One qubit and two modes with transverse and longitudinal coupling

With Pauli matrices X, Y, Z and untruncated oscillators a and b, in units of a's quantum,
H = 0.25Z + a†a + 0.5b†b + X(a + a†) + Z(b + b†).
Bound the ground energy E from below, by sums of squares and by constraints on the ground state's moments.

Bounds are rounded outwards (lower ones down, upper ones up). Gaps and percentages come from the printed numbers, unless stated otherwise.

H is real and commutes with Z(−1)^(a†a). A Ritz state with up to 20 quanta gives E ≤ −2.37646995, which is S ≈ 2.13 below the uncoupled level at −0.250. Dropping the squares A†A with A = X + a and 0.5A†A with A = 2Z + b leaves −3 + 0.25Z, so E ≥ −3.2500, a gap of 0.41 S.

Any other squares A†A may be dropped too, if what remains acts on the qubit alone. Letting A combine a, a†, b, b† and qubit operators of the same symmetry gives −3.1161, closing 15% of that gap. Further terms in A, the best pair first, with the runners-up in brackets:
iYb and iYb†: −2.4196, 95% closed (in their place, the pair with iYa would reach about −2.4196 and that with Xb −3.0186).
Xb and Xb†: −2.3806, 99.5% closed (in their place, the pair with Za would reach about −2.4090 and that with Xa −2.4153).

Pruned and rounded, such a certificate is H = R + Σ Qᵢⱼvᵢ†vⱼ, with Q positive semidefinite and given by its lower triangle:
v = (X, a, a†, Xb, Xb†, iYb, iYb†),
Q = [2.049; 0.56, 0.883; 0.44, 0, 0.117; −0.499, −0.111, −0.111, 0.125; 0.499, 0.111, 0.111, −0.123, 0.125; −0.501, −0.111, −0.112, 0.123, −0.123, 0.125; −0.499, −0.112, −0.111, 0.123, −0.123, 0.123, 0.125].
Expanding reproduces H's terms with oscillators, for example:
Xa: 0.56 + 0.44 = 1
Zb: 0.501 + 0.499 = 1
a†a: 0.883 + 0.117 = 1
b†b: 0.125 + 0.125 + 0.125 + 0.125 = 0.5
b: −0.499 + 0.499 = 0
b²: −0.123 + 0.123 = 0
Xab: 0.111 − 0.111 = 0
Xb†a: −0.111 + 0.111 = 0
iYab: 0.112 − 0.112 = 0
iYb†a: 0.111 − 0.111 = 0
What remains is R = −2.416 + 0.004Z, whose lowest eigenvalue gives E ≥ −2.42. This short version closes 95% of the first gap.

Allowing every A that is linear in the oscillators is the same as minimizing ⟨H⟩ over moments of degree 2 with all ⟨A†A⟩ ≥ 0, and gives −2.3793. An eigenstate also has ⟨[H, O]⟩ = 0, which that optimum violates. For example, with shares from unrounded bounds:
[H, Xa] = −1 − Xa + 0.5iYa + 2i(Yab + Yb†a) has the mean 0.040. Imposed alone, it closes 7.4% of what is left.
[H, Zb] = −1 − 0.5Zb − 2i(Yab + Ya†b) has the mean 0.0029. Imposed alone, it closes under 1% of what is left.
[H, iYa] = −Z + 0.5Xa − iYa − 2(Za² + Za†a − Xab − Xb†a) has the mean 0.0018. Imposed alone, it closes under 1% of what is left.
A ground state has ⟨O†[H, O]⟩ ≥ 0 as well, since O cannot lower its energy. The cases that limit the fourth moments are
O = a²: ⟨2Xa†²a + 2a†²a²⟩ ≤ 0.
O = ab: ⟨Za†b†a + Xa†b†b + 1.5a†b†ab⟩ ≤ 0.
O = b²: ⟨2Zb†²b + b†²b²⟩ ≤ 0.

In the table O runs over the products whose commutator fits the degree, and ⟨Oᵢ†[H, Oⱼ]⟩ is a positive matrix.
constraints | moments | lower bound | gap/S | time
degree 2: squares | 17 | −2.3793 | 0.0013 | 10 ms
and [H, O] | 17 | −2.37740 | 4.4e-4 | 10 ms
and O†[H, O] | 17 | −2.37740 | 4.4e-4 | 20 ms
degree 4: squares alone | 75 | −2.3793 | 0.0013 | 40 ms
and O†[H, O] for O = a², ab, b² | 75 | −2.37661 | 6.6e-5 | 30 ms
and [H, O] | 75 | −2.376516 | 2.2e-5 | 30 ms
and O†[H, O] | 75 | −2.37647057 | 2.9e-7 | 70 ms
Squares of degree 4 alone gain nothing, as their quartic terms cannot cancel. The solver's residuals are bounded with the ground state's ‖aᵏψ‖ ≤ 1 and ‖bᵏψ‖ ≤ 2ᵏ, which follow from taking those powers for O. Maximizing ⟨H⟩ under the last row's constraints gives E ≤ −1.89 with no trial state.

With ⟨H⟩ held below the Ritz bound, the sixth row encloses these moments of the equal mixture of ground states:
moment | first row's optimum (uncertified) | proved
⟨Z⟩ | −0.939 | [−0.965, −0.963]
⟨Xa⟩ | −0.155 | [−0.1478, −0.1474]
⟨Zb⟩ | −1.863 | [−1.8713, −1.8703]
⟨a²⟩ | 0.155 | [0.1474, 0.1478]
⟨a†a⟩ | 0.043 | [0.0391, 0.0394]
⟨b†b⟩ | 3.697 | [3.722, 3.726]